Handy–Bessis bounds for the potential x³ − 2x² on x > 0

A particle is held in x > 0 by a hard wall, where ψ = 0. It has H = ½p² + V, with V = x³ − 2x² and ħ = m = 1. Bound the lowest level, E₀.

Bounds, including derived ones, are rounded outwards (lower ones down, upper ones up). Widths and widening factors come from the printed numbers.

The lowest state has no node, so μₜ = ∫xᵗψ dx are the moments of a positive measure. For a test function h, (H − E)h = R with
  R = −0.5h″ + (x³ − 2x² − E)h.
At E = E₀, ∫Rψ dx = −σh(0), where σ = 0.5|ψ′| at x = 0. Taking h = xᵗ gives
  μₜ₊₃ − 2μₜ₊₂ − Eμₜ − 0.5t(t − 1)μₜ₋₂ + σδₜ₀ = 0
With μ₀ = 1, in terms of E, μ₁, μ₂ and μ₃,
  σ = E + 2μ₂ − μ₃
  μ₄ = Eμ₁ + 2μ₃
  μ₅ = 1 + 2Eμ₁ + Eμ₂ + 4μ₃
  μ₆ = 2 + 3μ₁ + 4Eμ₁ + 2Eμ₂ + 8μ₃ + Eμ₃

Their Hankel matrix must be positive, also when weighted by x. For instance,
  μ₂μ₄ − μ₃² = Eμ₁μ₂ + 2μ₂μ₃ − μ₃² ≥ 0
  μ₃μ₅ − μ₄² = μ₃ − E²μ₁² − 2Eμ₁μ₃ + Eμ₂μ₃ ≥ 0
Where that fails, some h has R > 0 and is not negative at a wall, which the integral above forbids at E₀. At E = −0.76,
  h = x³ − 7x² + 12.4x + 0.2
  h″ = 6x − 14
  R = x⁶ − 9x⁵ + 26.4x⁴ − 23.84x³ − 5.72x² + 6.424x + 7.152
R is positive for x > 0, with minimum 0.055 at x ≈ 1.42. As h > 0 too, the local energy E + R/h exceeds E, and E₀ > −0.76 (Barta).
At E = 0.5,
  h = x⁵ − 9x⁴ + 27x³ − 26x² − 3x + 0.6
  h″ = 20x³ − 108x² + 162x − 52
  R = x⁸ − 11x⁷ + 45x⁶ − 80.5x⁵ + 53.5x⁴ − 16.9x³ + 65.8x² − 79.5x + 25.7
R is positive for x > 0, with minimum 0.24 at x ≈ 0.681. Here h(0) = 0.6, and h changes sign at x ≈ 0.109 and 2.81. Kept only where h < 0, so that hR < 0, the test function is a trial state of energy below E, so E₀ < 0.5.
The table has the best bounds found as more moments are used, each with an exactly checked h. Diagonalization guides the search for E. The interval's width is relative to the first excitation energy, E₁ − E₀ ≈ 2.44.

moments up to | matrix size | E₀ | width | seconds
x⁴ | 3 | ≥ −1.2 | — | 0.03
x⁶ | 4 | ≥ −0.71 | — | 0.04
x⁸ | 5 | [−0.43, 0.33] | 0.31 | 0.05
x¹⁰ | 6 | [−0.22, 0.03] | 0.10 | 0.05
x¹² | 7 | [−0.150, −0.091] | 0.024 | 0.07
x¹⁴ | 8 | [−0.123, −0.107] | 0.0066 | 0.08
x¹⁶ | 9 | [−0.1197, −0.1159] | 0.0016 | 0.09
x²⁰ | 11 | [−0.11724, −0.117025] | 8.8×10⁻⁵ | 0.1
x²⁴ | 13 | [−0.117073, −0.1170623] | 4.4×10⁻⁶ | 0.2
x²⁸ | 15 | [−0.11706455, −0.11706414] | 1.7×10⁻⁷ | 0.3

With moments up to x¹⁰: leaving out the matrix weighted by x widens the interval to [−0.22, 0.08], by a factor of 1.2. Any positive factor may multiply both the measure and the test function, which changes the recursion. With moments up to x¹⁰, and factors scaled to the diagonalized state's size:

factor | E₀ | width
exp(−0.5x) | [−0.28, −0.04] | 0.098
exp(−x) | [−0.24, −0.04] | 0.082
exp(−3x) | [−0.32, −0.008] | 0.13
exp(−0.2x²) | [−0.20, −0.095] | 0.043
exp(−0.4x²) | [−0.138, −0.081] | 0.023
exp(−x²) | [−0.128, −0.081] | 0.019

With the factor exp(−x²),
  R = −0.5h″ + 2xh′ + (x³ − 4x² + 1 − E)h
  μₜ₊₃ − 4μₜ₊₂ + [(2t + 1) − E]μₜ − 0.5t(t − 1)μₜ₋₂ + σδₜ₀ = 0
At E = −0.13,
  h = x⁷ + 20x⁶ − 10x⁵ + 30x⁴ + 70x³ − 4x² + 76.7x + 0.04
  h′ = 7x⁶ + 120x⁵ − 50x⁴ + 120x³ + 210x² − 8x + 76.7
  h″ = 42x⁵ + 600x⁴ − 200x³ + 360x² + 420x − 8
  R = x¹⁰ + 16x⁹ − 90x⁸ + 85.13x⁷ + 212.6x⁶ − 416.3x⁵ + 66.6x⁴ + 292.34x³ − 200.68x² + 30.071x + 4.0452
R is positive for x > 0, with minimum 0.15 at x ≈ 1.20. Also h > 0, so E₀ > −0.13.
At E = −0.07,
  h = x⁷ − 6.5x⁶ + 13x⁵ − 16x⁴ + 6.5x³ − 3.3x² − 2.7x + 0.01
  h′ = 7x⁶ − 39x⁵ + 65x⁴ − 64x³ + 19.5x² − 6.6x − 2.7
  h″ = 42x⁵ − 195x⁴ + 260x³ − 192x² + 39x − 6.6
  R = x¹⁰ − 10.5x⁹ + 39x⁸ − 52.93x⁷ − 14.455x⁶ + 93.61x⁵ − 37.12x⁴ − 73.235x³ + 79.229x² − 27.789x + 3.3107
R is positive for x > 0, with minimum 0.026 at x ≈ 0.326. Here h(0) = 0.01, and h changes sign at x ≈ 0.00369 and 4.26, so E₀ < −0.07.

moments up to | E₀ with this factor | width | seconds
x⁴ | ≥ −6.6 | — | 0.02
x⁶ | [−1.9, 1.7] | 1.5 | 0.03
x⁸ | [−0.19, 0.26] | 0.18 | 0.03
x¹⁰ | [−0.128, −0.081] | 0.019 | 0.04
x¹² | [−0.1215, −0.11665] | 0.0020 | 0.04
x¹⁴ | [−0.11730, −0.11679] | 2.1×10⁻⁴ | 0.05
x¹⁶ | [−0.117073, −0.117021] | 2.1×10⁻⁵ | 0.06
x²⁰ | [−0.11706447, −0.11706400] | 1.9×10⁻⁷ | 0.09

Together, these bounds put E₀ in [−0.11706447, −0.11706414]. E₀ is concave in the coefficient of x² in V, with slope ⟨x²⟩. The same method gives E₀ ≥ −0.2311366 at −2.06 and E₀ ≥ −0.0072593 at −1.94. The chords to E₀ ≤ −0.11706414 at −2 put ⟨x²⟩ in [1.830, 1.902], and diagonalization gives 1.865.

Let E* be the lowest level for V = x³ − x². With test functions exp(−x²) h,
  R = −0.5h″ + 2xh′ + (x³ − 3x² + 1 − E)h
  μₜ₊₃ − 3μₜ₊₂ + [(2t + 1) − E]μₜ − 0.5t(t − 1)μₜ₋₂ + σδₜ₀ = 0
  σ = −1 + E + 3μ₂ − μ₃
  μ₄ = −3μ₁ + Eμ₁ + 3μ₃
  μ₅ = 1 − 9μ₁ + 3Eμ₁ − 5μ₂ + Eμ₂ + 9μ₃
At E = 1.23,
  h = x³ − 0.3x² + 1.44x + 0.01
  h′ = 3x² − 0.6x + 1.44
  h″ = 6x − 0.6
  R = x⁶ − 3.3x⁵ + 2.34x⁴ + 1.46x³ − 1.161x² − 0.4512x + 0.2977
R is positive for x > 0, with minimum 0.016 at x ≈ 0.570. Also h > 0, so E* > 1.23.
At E = 1.38,
  h = x⁵ − 3.5x⁴ + x³ − 2x² − 4.7x + 0.005
  h′ = 5x⁴ − 14x³ + 3x² − 4x − 4.7
  h″ = 20x³ − 42x² + 6x − 4
  R = x⁸ − 6.5x⁷ + 11.5x⁶ + 4.62x⁵ − 25.37x⁴ + 9.725x³ + 13.745x² − 10.614x + 1.9981
R is positive for x > 0, with minimum 0.0053 at x ≈ 0.424. Here h(0) = 0.005, and h changes sign at x ≈ 0.00106 and 3.49, so E* < 1.38.
Moments up to x²⁰ put E* in [1.31776234, 1.31776238], and E* − E₀ in [1.43482648, 1.43482685].